A lower bound worked in full for As₂, (4e, 4o)

The bond length is set to 2.09 Å. H is the Coulomb Hamiltonian of 4 electrons in the 4 natural orbitals of a ¹Ag CASSCF/cc-pVDZ solution, with 31 inner orbitals (9 ag, 1 b₁g, 3 b₂g, 3 b₃g, 1 au, 8 b₁u, 3 b₂u, 3 b₃u) kept full.

Orbitals (D2h labels; main atomic weights):
1 (b₂u), 2 (b₃u): π; As 4p 99%
3 (b₂g), 4 (b₃g): π*; As 4p 100%

With E_pq = Σ_σ a†_pσ a_qσ, and leaving out the constant energy of the nuclei and inner orbitals, H = Σ h_pq E_pq + ½ Σ (pq|rs)(E_pq E_rs − δ_qr E_ps). The integrals below, rounded to whole millihartrees (mEh), define this finite model, whose lower bounds say nothing about the continuum. Those not related to them by permutation symmetry are zero.
h₁₁ = −1235, h₂₂ = −1235, h₃₃ = −1058, h₄₄ = −1058
(11|11) = 323, (22|22) = 323, (33|33) = 321, (44|44) = 321, (11|22) = 294, (11|33) = 289, (11|44) = 315, (22|33) = 315, (22|44) = 289, (33|44) = 292
(12|12) = 14, (13|13) = 10, (14|14) = 91, (23|23) = 91, (24|24) = 10, (34|34) = 14
(12|34) = 13, (13|24) = 10, (14|23) = 71

Enclose its lowest singlet energy E by a trial state and a certificate short enough to check.

Energy bounds are rounded outwards (lower ones down, upper ones up), and floors on eigenvalues and the certificate's constant are rounded down. Gaps come from the printed energies.

The determinant Φ with occupations |2200⟩ has E₀ = 2h₁₁ + 2h₂₂ + (11|11) + (22|22) + 4(11|22) − 2(12|12) = −3146. These orthogonal functions have its spin:
E₃₂E₄₁Φ, with squared norm 4 and coupling to Φ −2(13|24) + 4(14|23) = 264
E₃₂²Φ/2, with coupling to Φ (23|23) = 91, lies −2h₂₂ + 2h₃₃ − (22|22) + (33|33) − 4(11|22) + 4(11|33) + 2(12|12) − 2(13|13) = 340 above it
E₄₁²Φ/2, with coupling to Φ (14|14) = 91
E₃₁²E₄₂²Φ/4, with coupling to Φ 0
On Φ and these, H − E₀ has the lower triangle [0; 264, 2048; 91, 258, 340; 91, 258, 0, 340; 0, 264, 91, 91, 696]. The coefficients 1, −0.08, −0.19, −0.19, 0.08 give E ≤ −3146 − 62.516/1.1042 ≤ −3202.61. Full CI, which is numerically exact, gives E ≤ −3205.588, so the correlation energy E₀ − E is 59.588 mEh.

On 4 electrons, H is a sum over pairs of K = (h + h′)/3 + v, where h and h′ act on the pair's two electrons and v is their repulsion. A singlet has on average 3 singlet and 3 triplet pairs. Each costs at least K's lowest eigenvalue for its spin (the D condition). The normalized pair 11 has 2×(−1235)/3 + 323 = −500.3, and 12 has (−1235 − 1235)/3 + 294 ± 14. Here are K's blocks, as rounded lower triangles, each with a floor on its eigenvalues that was proved by exact elimination.
Singlet 11, 22, 33, 44: [−500.3; 14.0, −500.3; 10.0, 91.0, −384.3; 91.0, 10.0, 14.0, −384.3] ≥ −556.0
Singlet 12, 34: [−515.3; 81.0, −399.3] ≥ −557.0
Singlet 13, 24: [−465.3; 84.0, −465.3] ≥ −549.4
Singlet 14, 23: [−358.3; 23.0, −358.3] ≥ −381.4
Triplet 12, 34: [−543.3; −61.0, −427.3] ≥ −569.6
Triplet 13, 24: [−485.3; −58.0, −485.3] ≥ −543.4
Triplet 14, 23: [−540.3; 3.0, −540.3] ≥ −543.4
So E ≥ −3×557.0 − 3×569.6 = −3379.8, a gap of 292% of the correlation energy.

Holes give the Q condition. The full shell has the Fock elements F₁₁ = −1235 + 323 + 2×294 − 14 + 2×289 − 10 + 2×315 − 91 = 769, F₂₂ = −1235 + 323 + 2×294 − 14 + 2×315 − 91 + 2×289 − 10 = 769, F₃₃ = −1058 + 321 + 2×289 − 10 + 2×315 − 91 + 2×292 − 14 = 940 and F₄₄ = −1058 + 321 + 2×315 − 91 + 2×289 − 10 + 2×292 − 14 = 940, and the energy tr(h + F) = −1168. Its 4 holes have −F for h and the same repulsion, and form 3 singlet and 3 triplet pairs.
Singlet 11, 22, 33, 44: [−189.7; 14.0, −189.7; 10.0, 91.0, −305.7; 91.0, 10.0, 14.0, −305.7] ≥ −361.4
Singlet 12, 34: [−204.7; 81.0, −320.7] ≥ −362.4
Singlet 13, 24: [−270.7; 84.0, −270.7] ≥ −354.7
Singlet 14, 23: [−163.7; 23.0, −163.7] ≥ −186.7
Triplet 12, 34: [−232.7; −61.0, −348.7] ≥ −374.9
Triplet 13, 24: [−290.7; −58.0, −290.7] ≥ −348.7
Triplet 14, 23: [−345.7; 3.0, −345.7] ≥ −348.7
So E ≥ −1168 − 3×362.4 − 3×374.9 = −3379.9, a gap of 293%.

Subtracting squares first does better. Let γ_pq = ⟨E_pq⟩ and Γ_pq,rs = Σ_στ ⟨a†_pσ a†_qτ a_sτ a_rσ⟩ = Γ_qp,sr = Γ_rs,pq in a real state, so that ⟨H⟩ = Σ h_pq γ_pq + ½ Σ (pr|qs) Γ_pq,rs. ‖B‖² is ⟨B†B⟩ summed over any spin components, P†_pq = a†_p↑a†_q↓ + a†_q↑a†_p↓ (one term if p = q), and σ_pq = a†_p σ a_q with Pauli's matrices.
s₁ = ‖E₁₄ + E₂₃ + 0.37E₃₂ + 0.37E₄₁‖² = 0.1369γ₁₁ + 0.1369γ₂₂ + γ₃₃ + γ₄₄ + 1.1369Γ₁₄,₄₁ + 1.1369Γ₂₃,₃₂ + 0.74Γ₁₁,₄₄ + 1.48Γ₁₂,₄₃ + 2.2738Γ₁₃,₄₂ + 0.74Γ₂₂,₃₃
s₂ = ‖P†₁₁ + 0.96P†₂₂ + 0.28P†₃₃ + 0.23P†₄₄‖² = 2.0529 − γ₁₁ − 0.9216γ₂₂ − 0.0784γ₃₃ − 0.0529γ₄₄ + 0.5Γ₁₁,₁₁ + 0.4608Γ₂₂,₂₂ + 0.0392Γ₃₃,₃₃ + 0.02645Γ₄₄,₄₄ + 0.96Γ₁₁,₂₂ + 0.28Γ₁₁,₃₃ + 0.23Γ₁₁,₄₄ + 0.2688Γ₂₂,₃₃ + 0.2208Γ₂₂,₄₄ + 0.0644Γ₃₃,₄₄
s₃ = ‖E₁₃ + E₂₄ + 0.05E₄₂‖² = 0.0025γ₂₂ + γ₃₃ + γ₄₄ + Γ₁₃,₃₁ + 1.0025Γ₂₄,₄₂ + 0.1Γ₁₂,₃₄ + 2Γ₁₄,₃₂ + 0.1Γ₂₂,₄₄
s₄ = ‖σ₁₄ + σ₂₃ − 0.29σ₃₂ − 0.29σ₄₁‖² = 0.2523γ₁₁ + 0.2523γ₂₂ + 3γ₃₃ + 3γ₄₄ − 2.1682Γ₁₄,₁₄ − 1.0841Γ₁₄,₄₁ − 2.1682Γ₂₃,₂₃ − 1.0841Γ₂₃,₃₂ + 1.74Γ₁₁,₄₄ + 2.32Γ₁₂,₃₄ + 1.16Γ₁₂,₄₃ − 4.3364Γ₁₃,₂₄ − 2.1682Γ₁₃,₄₂ + 1.74Γ₂₂,₃₃
s₅ = ‖E₁₂ + 0.91E₄₃ − 0.7E₂₁ − 0.62E₃₄‖² = 0.49γ₁₁ + γ₂₂ + 0.8281γ₃₃ + 0.3844γ₄₄ + 1.49Γ₁₂,₂₁ + 1.2125Γ₃₄,₄₃ − 1.4Γ₁₁,₂₂ + 2.688Γ₁₃,₂₄ − 2.514Γ₁₄,₂₃ − 1.1284Γ₃₃,₄₄
s₆ = ‖E₁₄ − E₂₃ + 0.03E₄₁ − 0.03E₃₂‖² = 0.0009γ₁₁ + 0.0009γ₂₂ + γ₃₃ + γ₄₄ + 1.0009Γ₁₄,₄₁ + 1.0009Γ₂₃,₃₂ + 0.06Γ₁₁,₄₄ − 0.12Γ₁₂,₄₃ − 2.0018Γ₁₃,₄₂ + 0.06Γ₂₂,₃₃
s₇ = ‖E₄₄ − 0.97E₂₂ + 0.96E₁₁ − 0.93E₃₃‖² = 0.9216γ₁₁ + 0.9409γ₂₂ + 0.8649γ₃₃ + γ₄₄ + 0.9216Γ₁₁,₁₁ − 1.8624Γ₁₂,₁₂ − 1.7856Γ₁₃,₁₃ + 1.92Γ₁₄,₁₄ + 0.9409Γ₂₂,₂₂ + 1.8042Γ₂₃,₂₃ − 1.94Γ₂₄,₂₄ + 0.8649Γ₃₃,₃₃ − 1.86Γ₃₄,₃₄ + Γ₄₄,₄₄
s₈ = ‖E₂₁ + 0.93E₃₄ + 0.69E₁₂ + 0.65E₄₃‖² = γ₁₁ + 0.4761γ₂₂ + 0.4225γ₃₃ + 0.8649γ₄₄ + 1.4761Γ₁₂,₂₁ + 1.2874Γ₃₄,₄₃ + 1.38Γ₁₁,₂₂ + 2.757Γ₁₃,₂₄ + 2.5834Γ₁₄,₂₃ + 1.209Γ₃₃,₄₄
s₉ = ‖P†₂₂ − 0.95P†₁₁ − 0.19P†₄₄ + 0.15P†₃₃‖² = 1.9611 − 0.9025γ₁₁ − γ₂₂ − 0.0225γ₃₃ − 0.0361γ₄₄ + 0.45125Γ₁₁,₁₁ + 0.5Γ₂₂,₂₂ + 0.01125Γ₃₃,₃₃ + 0.01805Γ₄₄,₄₄ − 0.95Γ₁₁,₂₂ − 0.1425Γ₁₁,₃₃ + 0.1805Γ₁₁,₄₄ + 0.15Γ₂₂,₃₃ − 0.19Γ₂₂,₄₄ − 0.0285Γ₃₃,₄₄

In ⟨H⟩ − 90.6s₁ − 17s₂ − 23.6s₃ − 5.8s₄ − 11s₅ − 24s₆ − 7s₇ − 9s₈ − s₉, these coefficients change:
constant: −2.0529×17 − 1.9611×1 ≥ −36.87
γ₁₁: −1235 − 0.1369×90.6 + 17 − 0.2523×5.8 − 0.49×11 − 0.0009×24 − 0.9216×7 − 9 + 0.9025×1 ≈ −1251.83
γ₂₂: −1235 − 0.1369×90.6 + 0.9216×17 − 0.0025×23.6 − 0.2523×5.8 − 11 − 0.0009×24 − 0.9409×7 − 0.4761×9 + 1 ≈ −1254.15
γ₃₃: −1058 − 90.6 + 0.0784×17 − 23.6 − 3×5.8 − 0.8281×11 − 24 − 0.8649×7 − 0.4225×9 + 0.0225×1 ≈ −1231.21
γ₄₄: −1058 − 90.6 + 0.0529×17 − 23.6 − 3×5.8 − 0.3844×11 − 24 − 7 − 0.8649×9 + 0.0361×1 ≈ −1231.68
Γ₁₁,₁₁: 161.5 − 0.5×17 − 0.9216×7 − 0.45125×1 ≈ 146.1
Γ₁₂,₁₂: 294 + 1.8624×7 ≈ 307.04
Γ₁₂,₂₁: 14 − 1.49×11 − 1.4761×9 ≈ −15.67
Γ₁₃,₁₃: 289 + 1.7856×7 ≈ 301.5
Γ₁₃,₃₁: 10 − 23.6 = −13.6
Γ₁₄,₁₄: 315 + 2.1682×5.8 − 1.92×7 ≈ 314.14
Γ₁₄,₄₁: 91 − 1.1369×90.6 + 1.0841×5.8 − 1.0009×24 ≈ −29.74
Γ₂₂,₂₂: 161.5 − 0.4608×17 − 0.9409×7 − 0.5×1 ≈ 146.58
Γ₂₃,₂₃: 315 + 2.1682×5.8 − 1.8042×7 ≈ 314.95
Γ₂₃,₃₂: 91 − 1.1369×90.6 + 1.0841×5.8 − 1.0009×24 ≈ −29.74
Γ₂₄,₂₄: 289 + 1.94×7 = 302.58
Γ₂₄,₄₂: 10 − 1.0025×23.6 ≈ −13.66
Γ₃₃,₃₃: 160.5 − 0.0392×17 − 0.8649×7 − 0.01125×1 ≈ 153.77
Γ₃₄,₃₄: 292 + 1.86×7 = 305.02
Γ₃₄,₄₃: 14 − 1.2125×11 − 1.2874×9 ≈ −10.92
Γ₄₄,₄₄: 160.5 − 0.02645×17 − 7 − 0.01805×1 ≈ 153.03
Γ₁₁,₂₂: 14 − 0.96×17 + 1.4×11 − 1.38×9 + 0.95×1 = 1.61
Γ₁₁,₃₃: 10 − 0.28×17 + 0.1425×1 ≈ 5.38
Γ₁₁,₄₄: 91 − 0.74×90.6 − 0.23×17 − 1.74×5.8 − 0.06×24 − 0.1805×1 ≈ 8.33
Γ₁₂,₃₄: 20 − 0.1×23.6 − 2.32×5.8 ≈ 4.18
Γ₁₂,₄₃: 142 − 1.48×90.6 − 1.16×5.8 + 0.12×24 ≈ 4.06
Γ₁₃,₂₄: 26 + 4.3364×5.8 − 2.688×11 − 2.757×9 ≈ −3.23
Γ₁₃,₄₂: 142 − 2.2738×90.6 + 2.1682×5.8 + 2.0018×24 ≈ −3.39
Γ₁₄,₂₃: 26 + 2.514×11 − 2.5834×9 ≈ 30.4
Γ₁₄,₃₂: 20 − 2×23.6 = −27.2
Γ₂₂,₃₃: 91 − 0.74×90.6 − 0.2688×17 − 1.74×5.8 − 0.06×24 − 0.15×1 ≈ 7.7
Γ₂₂,₄₄: 10 − 0.2208×17 − 0.1×23.6 + 0.19×1 ≈ 4.08
Γ₃₃,₄₄: 14 − 0.0644×17 + 1.1284×11 − 1.209×9 + 0.0285×1 ≈ 14.47
Sharing each, unrounded, among its equal moments gives new integrals, and a new K.
Singlet 11, 22, 33, 44: [−542.36; 1.61, −542.94; 5.38, 7.70, −513.27; 8.33, 4.08, 14.47, −515.05] ≥ −544.96
Singlet 12, 34: [−543.96; 4.12, −526.87] ≥ −544.91
Singlet 13, 24: [−539.78; −3.31, −539.69] ≥ −543.05
Singlet 14, 23: [−543.44; 1.60, −543.24] ≥ −544.95
Triplet 12, 34: [−512.61; 0.06, −505.02] ≥ −512.62
Triplet 13, 24: [−512.58; 0.08, −512.37] ≥ −512.61
Triplet 14, 23: [−483.96; 28.80, −483.77] ≥ −512.67
So E ≥ −36.87 − 3×544.96 − 3×512.67 = −3209.76, a gap of 7.0%, and with the short trial state −3209.76 ≤ E ≤ −3202.61.

What each square buys, with the weights optimized afresh each time:
square | E ≥ with those up to it | E ≥ with all but it
s₁ | −3237.9 | −3366.1
s₂ | −3220.2 | −3216.3
s₃ | −3218.2 | −3214.4
s₄ | −3215.9 | −3215.4
s₅ | −3214.8 | −3215.1
s₆ | −3214.4 | −3214.4
s₇ | −3213.7 | −3212.5
s₈ | −3208.8 | −3213.7
s₉ | −3208.7 | −3208.8

A semidefinite program over all squares of aa, a†a† and a†a (DQG) certifies −3208.35 (a gap of 4.6%, in 0.02 s). Adding T1 and T2′, the sums of two squares of cubic operators whose three-electron terms cancel, gives −3206.395 (a gap of 1.4%, in 0.04 s).